A band-filling lower bound for the infinite-U Hubbard model on the simple cubic lattice at n = 2/5

Spin-½ electrons move on an infinite three-dimensional lattice, and the operators c are projected so that no site is doubly occupied. The bond vectors, in the lattice basis, are (1,0,0), (0,1,0), (0,0,1). Each site has six bonds.

  H = −Σ_bonds t T_ij,

with T_ij = Σ_σ (c†_iσ c_jσ + h.c.) and n_i = n_i↑ + n_i↓. Here t = 1. There are n = 2/5 electrons per site, and e is the ground-state energy per site. How well does Pauli's principle for the projected operators bound e?

Bounds are rounded outwards (lower ones down, upper ones up), and a tiny safety margin can shift even round values. Gaps and percentages come from the printed numbers.

All sites are equivalent, so a ground state averaged over lattice symmetries and spin rotations has ⟨n_iσ⟩ = 1/5. The projected operators obey {c_iσ, c†_jσ} = δ_ij (1 − n_i,−σ), so a level ε of the hopping matrix holds at most 4/5 of an electron of each spin. For any μ,
  e ≥ 0.4μ + 2 avg f(ε), with f = min(0, τ) and τ = (4/5)(ε − μ),
where avg is the mean over the levels.

The band is ε = −2 cos k₁ − 2 cos k₂ − 2 cos k₃. Let w sum the products of t over the walks of j steps from the origin to each site. By j:
    1: 1 on (−1,0,0), (0,−1,0), (0,0,−1), (0,0,1), (0,1,0), (1,0,0). Σw² = 6.
    2: 6 on (0,0,0); 2 on (−1,−1,0), (−1,0,−1), (−1,0,1), (−1,1,0), (0,−1,−1), (0,−1,1), (0,1,−1), (0,1,1), (1,−1,0), (1,0,−1), (1,0,1), (1,1,0); 1 on (−2,0,0), (0,−2,0), (0,0,−2), (0,0,2), (0,2,0), (2,0,0). Σw² = 90.
    3: 15 on 6 sites; 6 on 8 sites; 3 on 24 sites; 1 on 6 sites. Σw² = 1860.
    4: 90 on (0,0,0); 48 on 12 sites; 28 on 6 sites; 12 on 24 sites; 6 on 12 sites; 4 on 24 sites; 1 on 6 sites. Σw² = 44730.
    5: 310 on 6 sites; 180 on 8 sites; 110 on 24 sites; 45 on 6 sites; 30 on 24 sites; 20 on 24 sites; 10 on 24 sites; 5 on 24 sites; 1 on 6 sites. Σw² = 1172556.
    6: 1860 on (0,0,0); 1200 on 12 sites; 795 on 6 sites; 480 on 24 sites; 300 on 12 sites; 210 on 24 sites; 90 on 8 sites; 66 on 6 sites; 60 on 48 sites; 30 on 24 sites; 20 on 12 sites; 15 on 24 sites; 6 on 24 sites; 1 on 6 sites. Σw² = 32496156.
The moment M_j = avg ε^j is (−1)^j w at the start, and M_2j = Σw². So M_2 = 6, M_4 = 90, M_6 = 1860 and M_8 = 44730, and odd ones vanish.

A site's |t| add up to 6, so x = ε/6 lies in [−1, 1], and any polynomial p(x) ≤ f there gives a bound. It suffices that p ≤ 0 and p ≤ τ, which exact root isolation confirms. The mean of x^j is M_j/6^j, shown rounded where it is long.
  μ = −1.4: τ = 0.8ε + 1.12, p = −2.551x² + 1.209x − 0.144, and −0.56 + 2(−0.144 − 2.551 × 1/6) gives e ≥ −1.6984.
  μ = −2.2: τ = 0.8ε + 1.76, p = −1.353x⁴ + 2.199x³ − 1.063x² + 0.138x − 0.006, and −0.88 + 2(−0.006 − 1.063 × 1/6 − 1.353 × 5/72) gives e ≥ −1.4343.
  μ = −2: τ = 0.8ε + 1.6, p = 2.499x⁶ − 2.151x⁵ − 3.084x⁴ + 3.741x³ − 1.015x² + 0.011x − 0.002, and −0.8 + 2(−0.002 − 1.015 × 1/6 − 3.084 × 5/72 + 2.499 × 0.039866) gives e ≥ −1.3715.
For the last, with each entry rounded from its exact value:
ε | τ | f | p
−6 | −3.200 | −3.200 | −3.203
−4.5 | −2.000 | −2.000 | −2.180
−3 | −0.800 | −0.800 | −0.815
−1.5 | 0.400 | 0 | −0.136
0 | 1.600 | 0 | −0.002
1.5 | 2.800 | 0 | −0.018
3 | 4.000 | 0 | −0.004
4.5 | 5.200 | 0 | −0.028
6 | 6.400 | 0 | −0.001

Upper bounds come from trial states. Uncorrelated sites, filled at random, have energy 0. A Fermi sea with one fixed spin direction on each site (a net spin of 0.20 per site) gives e ≤ −0.9664. Separate rods holding 2/3 of the bonds, in matrix-product states of bond dimension 50, give e ≤ −0.8383. A gap is the distance from a lower bound to −0.9664, relative to the energy 0.9664 gained over the uncorrelated sites.

Higher degrees use longer walks:
highest degree allowed | μ | lower bound | gap | seconds
2 | −1.4 | −1.6984 | 76% | 0.1
4 | −2.2 | −1.4343 | 48% | <0.1
6 | −2 | −1.3715 | 42% | <0.1
8 | −1.78 | −1.3254 | 37% | 0.1
12 | −1.72 | −1.3001 | 35% | 0.2
16 | −1.8 | −1.2814 | 33% | 0.3
24 | −1.78 | −1.2685 | 31% | 0.4

Without the projection, the degree-24 bound on the free band is −1.3905, a gap of 44%. The table's last row closes 29% of that.

Anderson's bound instead spreads one cell of H − μN over equivalent terms of an operator h on the sites 001 010 011 012 021 111, numbered from 1, and takes its lowest level over all particle numbers. Sites are named by position, so 100 is the site at (1,0,0). The best weights, at μ = −0.03, round to
  h = −3(T_13 + T_23 + T_34 + T_35 + T_36)/5 − 0.54(n_1 + n_2 + n_4 + n_5 + n_6)/5 + 0.57 n_3.
With 0, 1, 2, … electrons the lowest levels are about 0.00, −1.15, −1.608, −1.608, −1.601, −1.585, 0.03. The proved minimum gives e ≥ −1.6083 − 0.03 × 0.4 = −1.6203. A separate certificate, not shown, has less rounded coefficients, and its own minimum over all particle numbers gives −1.6199.
Below, n varies, and new upper bounds are from mean-field states.
n | no projection | degree 24 | cluster | upper bound
1/8 | −0.5902 | −0.5836 | −0.7501 | −0.5017
1/4 | −1.0147 | −0.9753 | −1.3181 | −0.7827
2/5 | −1.3905 | −1.2685 | −1.6199 | −0.9664
1/2 | −1.5856 | −1.3724 | −1.5875 | −1.0014
3/4 | −1.9156 | −1.2217 | −1.2177 | −0.7827
7/8 | −1.9984 | −0.8334 | −0.7501 | −0.5017
The cluster beats the degree-24 bound at n = 3/4 and 7/8.

Result: −1.2685 ≤ e ≤ −0.9664, a gap of 31%. The lower bound comes from band filling at degree 24, by a separate certificate that is not shown.